A ground-state bootstrap for a spin-½ chain with XZX and ZZZ terms

Each site n ∈ ℤ has a spin ½, with Pauli matrices Xₙ, Yₙ, Zₙ, and

H = Σₙ [−XₙZₙ₊₁Xₙ₊₂ − 0.5 ZₙZₙ₊₁Zₙ₊₂].

Without a trial state, bound ⟨XₙZₙ₊₁Xₙ₊₂⟩ and the energy per site, e, in every translation-invariant ground state.

Bounds are rounded outwards (lower ones down, upper ones up). Widths and percentages come from the printed bounds.

A ground state is stationary and no local operator A can lower its energy, so ⟨[H, A]⟩ = 0 and ⟨A†[H, A]⟩ ≥ 0. Here

[H, Xₙ] = 2i(−0.5Zₙ₋₂Zₙ₋₁Yₙ − Xₙ₋₁YₙXₙ₊₁ − 0.5Zₙ₋₁YₙZₙ₊₁ − 0.5YₙZₙ₊₁Zₙ₊₂),
[H, Yₙ] = 2i(−Xₙ₋₂Zₙ₋₁Zₙ + 0.5Zₙ₋₂Zₙ₋₁Xₙ + Xₙ₋₁XₙXₙ₊₁ + 0.5Zₙ₋₁XₙZₙ₊₁ + 0.5XₙZₙ₊₁Zₙ₊₂ − ZₙZₙ₊₁Xₙ₊₂),
[H, Zₙ] = 2i(Xₙ₋₂Zₙ₋₁Yₙ + YₙZₙ₊₁Xₙ₊₂).

A semidefinite program over locally translation-invariant density matrices on three spins gives only ⟨XₙZₙ₊₁Xₙ₊₂⟩ ≥ −1. Each line adds one equation, or the real part of one inequality, rescaled and with its strings translated to the origin. It was picked for its gain and brevity, from up to 12 violated ones tried at that step. Its value at the previous optimum and the program's new bound follow. Any last steps that gained almost nothing are left out.
- A = Z₁: ⟨X₁Z₂X₃⟩ ≥ 0 (was −1.00), and now ⟨XₙZₙ₊₁Xₙ₊₂⟩ ≥ −0.001.

Starting afresh from e ≤ 1.501:
- A = X₁X₂: ⟨2X₁Z₂X₃ + Z₁Z₂Z₃⟩ ≥ 0 (was −3.00), and now e ≤ 0.001.
No short condition was found that clearly improves ⟨XₙZₙ₊₁Xₙ₊₂⟩ ≤ 1.

The state may be averaged over complex conjugation and over the Pauli strings that commute with H, which settles many equations. With the remaining ones that fit the window (for single strings A within it), and the inequalities of all A on k adjacent spins, the bounds are as follows. Widths are those of e, relative to the estimate |e| ≈ 1.03182 from the trial state below.

spins | k | equations | ⟨XₙZₙ₊₁Xₙ₊₂⟩ | e | width / |e| | time
3 | 2 | 0 | −0.001 to 1 | −1.501 to 0.001 | 146% | 0.06 s
4 | 2 | 0 | −0.001 to 1 | −1.119 to 0.001 | 109% | 0.07 s
5 | 3 | 0 | 0.158 to 1 | −1.078 to −0.489 | 57% | 0.2 s
6 | 4 | 6 | 0.313 to 1 | −1.078 to −0.688 | 38% | 0.8 s
7 | 4 | 18 | 0.410 to 0.976 | −1.0360 to −0.740 | 29% | 5 s

A matrix-product state of bond dimension 32 has ⟨XₙZₙ₊₁Xₙ₊₂⟩ = 0.9669 and proves e ≤ −1.03182. On seven spins:

conditions | ⟨XₙZₙ₊₁Xₙ₊₂⟩
equations only | −0.976 to 0.976
equations, k = 1 | −0.001 to 0.976
equations, k = 2 | −0.001 to 0.976
equations, k = 3 | 0.194 to 0.976
equations, k = 4 | 0.410 to 0.976
e ≤ −1.03182 only | 0.923 to 0.982
equations, k = 4, e ≤ −1.03182 | 0.943 to 0.969

The interval from commutators, of width 0.566, is 9.6 times wider than the one from the trial energy, of width 0.059. On seven spins positivity alone gives e ≥ −1.0360, and commutators add nothing to these digits. Without a trial state, the best bounds are 0.410 ≤ ⟨XₙZₙ₊₁Xₙ₊₂⟩ ≤ 0.976 and −1.0360 ≤ e ≤ −0.740. They come from the first table's row for seven spins. The programs' certificates are not printed.